First hole band in a continuum model of twisted bilayer WS₂ at 2.5°

Take a moiré period of 7.3 nm and a mass of 0.4 mₑ, rounded so that a wave p = (h, j), in reciprocal vectors 60° apart, costs 94|p|² = 94(h² + hj + j²) meV. Summing over g = (1, 0), (−1, 1), (0, −1), and with illustrative couplings, one valley's holes see −16 Σ cos(g·r + 108°) in layer 1 and −16 Σ cos(g·r − 108°) in layer 2. Tunnelling out of layer 2 multiplies by −13 Σ exp(iq·r), over q = (−1/3, −1/3), (2/3, −1/3), (−1/3, 2/3). Bloch vector k has p = k + G + K in layer 1 and k + G − K in layer 2, with K = (1/3, 1/3). G is any reciprocal vector. With bands E₁(k) ≤ E₂(k) ≤ …, bound the first one's width W and the gap Δ = min E₂ − max E₁, and test whether the band is topological.

Bounds not marked as approximate are rounded outwards (lower ones down, upper ones up), scaled squared distances up and margins down. Percentages and bounds on W and Δ come from the printed numbers.

The potential is at least −47 and the tunnelling at most 39 in norm, so H ≥ 94|p|² − 86. Using that on the waves beyond a cutoff, in the Schur complement, gives a lower matrix to set against Ritz's. At Γ and ±K, combine each wave with its turns by 120°, which takes (1, 0) to (−1, 1), and by 240°, weighted by 1, ωᵐ and ω²ᵐ, with ω = exp(2πi/3). H conserves this rotation index m, and the waves with |p|² ≤ 1/3 give these small matrices:

k | m | layer: diagonal entry | size of coupling | lowest level ≤ | with more waves
Γ | 0 | 1: 94/3 − 16 cos 108° ≈ 36.28; 2: 94/3 − 16 cos 108° ≈ 36.28 | 26 | 10.3 | [9.2, 9.3]
Γ | 1 | 1: 94/3 − 16 cos 228° ≈ 42.04; 2: 94/3 − 16 cos 228° ≈ 42.04 | 13 | 29.1 | [22.9, 23.0]
Γ | 2 | 1: 94/3 − 16 cos 348° ≈ 15.68; 2: 94/3 − 16 cos 348° ≈ 15.68 | 13 | 2.7 | [2.0, 2.1]
K | 0 | 1: 94/3 − 16 cos 108° ≈ 36.28; 2: 0 | 13√3 | −10.7 | [−13.7, −13.6]
K | 1 | 1: 94/3 − 16 cos 348° ≈ 15.68 | – | 15.7 | [9.6, 9.7]
K | 2 | 1: 94/3 − 16 cos 228° ≈ 42.04 | – | 42.1 | [33.2, 33.3]

Inversion with the layers swapped gives −K the levels of K, with the same m. In the whole zone |k| ≤ 1/√3, and one lower matrix serves for all levels below 12 if the omitted waves lie higher:

waves | omitted waves at least | upper − lower for E₁ and E₂ at the corners
24 | 94(√(13/3) − 1/√3)² − 86 ≈ 127 | up to about 0.40
42 | 94(√(19/3) − 1/√3)² − 86 ≈ 268 | up to about 0.0066

The symmetry k → −k, the rotations and a mirror with complex conjugation leave 1/12 of the zone, a triangle with corners Γ = (0, 0), M = (1/2, 0) and K = (1/3, 1/3). Cut it into cells, and let μ ≤ E₁ be the lower matrix's least eigenvalue. For any point c, μ − 94|k − c|² is concave in k, so its least value at the corners bounds the whole cell. With rounded entries, four triangles give E₁ ≥ −14.1:

corners | μ there | c | 94 × squared distance to c | least difference
Γ, M, (1/6, 1/6) | 2.0, −11.5, −8.5 | (0.39, 0) | 14.3, 1.2, 3.9 | −12.7
(1/6, 1/6), (1/3, 1/12), K | −8.5, −10.7, −13.7 | (0.33, 0.27) | 5.1, 3.3, 0.4 | −14.1
(1/3, 1/12), (5/12, 1/6), K | −10.7, −12.7, −13.7 | (0.33, 0.27) | 3.3, 0.9, 0.4 | −14.1
(1/3, 1/12), M, (5/12, 1/6) | −10.7, −11.5, −12.7 | (0.43, 0.13) | 1.6, 1.2, 0.1 | −12.8

From above, freeze each cell's lowest state at its centre. Its energy is convex in k, so the corners prove E₁ ≤ 5.2:

corners | frozen state's energy there
Γ, (1/4, 0), (1/12, 1/12) | 5.2, −5.3, −2.0
(1/12, 1/12), (1/4, 0), (1/6, 1/6) | −2.0, −5.6, −7.7
(1/6, 1/6), M, K | −7.5, −8.7, −12.2
(1/4, 0), M, (1/6, 1/6) | −6.2, −10.4, −6.7

E₂ is bounded from below like E₁, after adding to the lower matrix a large multiple of the projector on the centre's lowest state, which has rank one. Conversely, E₁ ≤ −13.6516 at K, E₁ ≥ 2.0030 at Γ and E₂ ≤ 4.3361 at M, so Δ ≤ 2.3331 and W ≥ 15.6546. The slack is the distance to that, as a share of it. Now bisect the worst cell repeatedly, each half keeping its parent's bound if that is better. Here the corner values and distances aren't rounded.

triangles, at most | min E₁ ≥ | max E₁ ≤ | min E₂ ≥ | W ≤ | slack | time
4 | −14.1 | 5.2 | 2.5 | 19.3 | 23% | 0.1 s
16 | −13.6569 | 2.0052 | 4.3034 | 15.6621 | 0.048% | 0.5 s

So 15.6546 ≤ W ≤ 15.6621 and 2.2982 ≤ Δ ≤ 2.3331 meV. The band is isolated, with Δ/W ≥ 0.14, and has m = 2, 0 and 0 at Γ, K and −K. Up to sign, their sum is the Chern number modulo 3, so it isn't zero.

As the phase varies from its 108°, these are the lowest state's m and the least margin by which it lies below the next:

phase | Γ | K | −K
10° | 0, by 36 | 0, by 53 | 0, by 53
40° | 0, by 26 | 0, by 44 | 0, by 44
70° | 0, by 10 | 0, by 32 | 0, by 32
100° | 2, by 4.0 | 0, by 24 | 0, by 24
130° | 2, by 13 | 0, by 21 | 0, by 21
160° | 2, by 8.5 | 0, by 24 | 0, by 24

So bands 1 and 2 touch at Γ between 70 and 100°.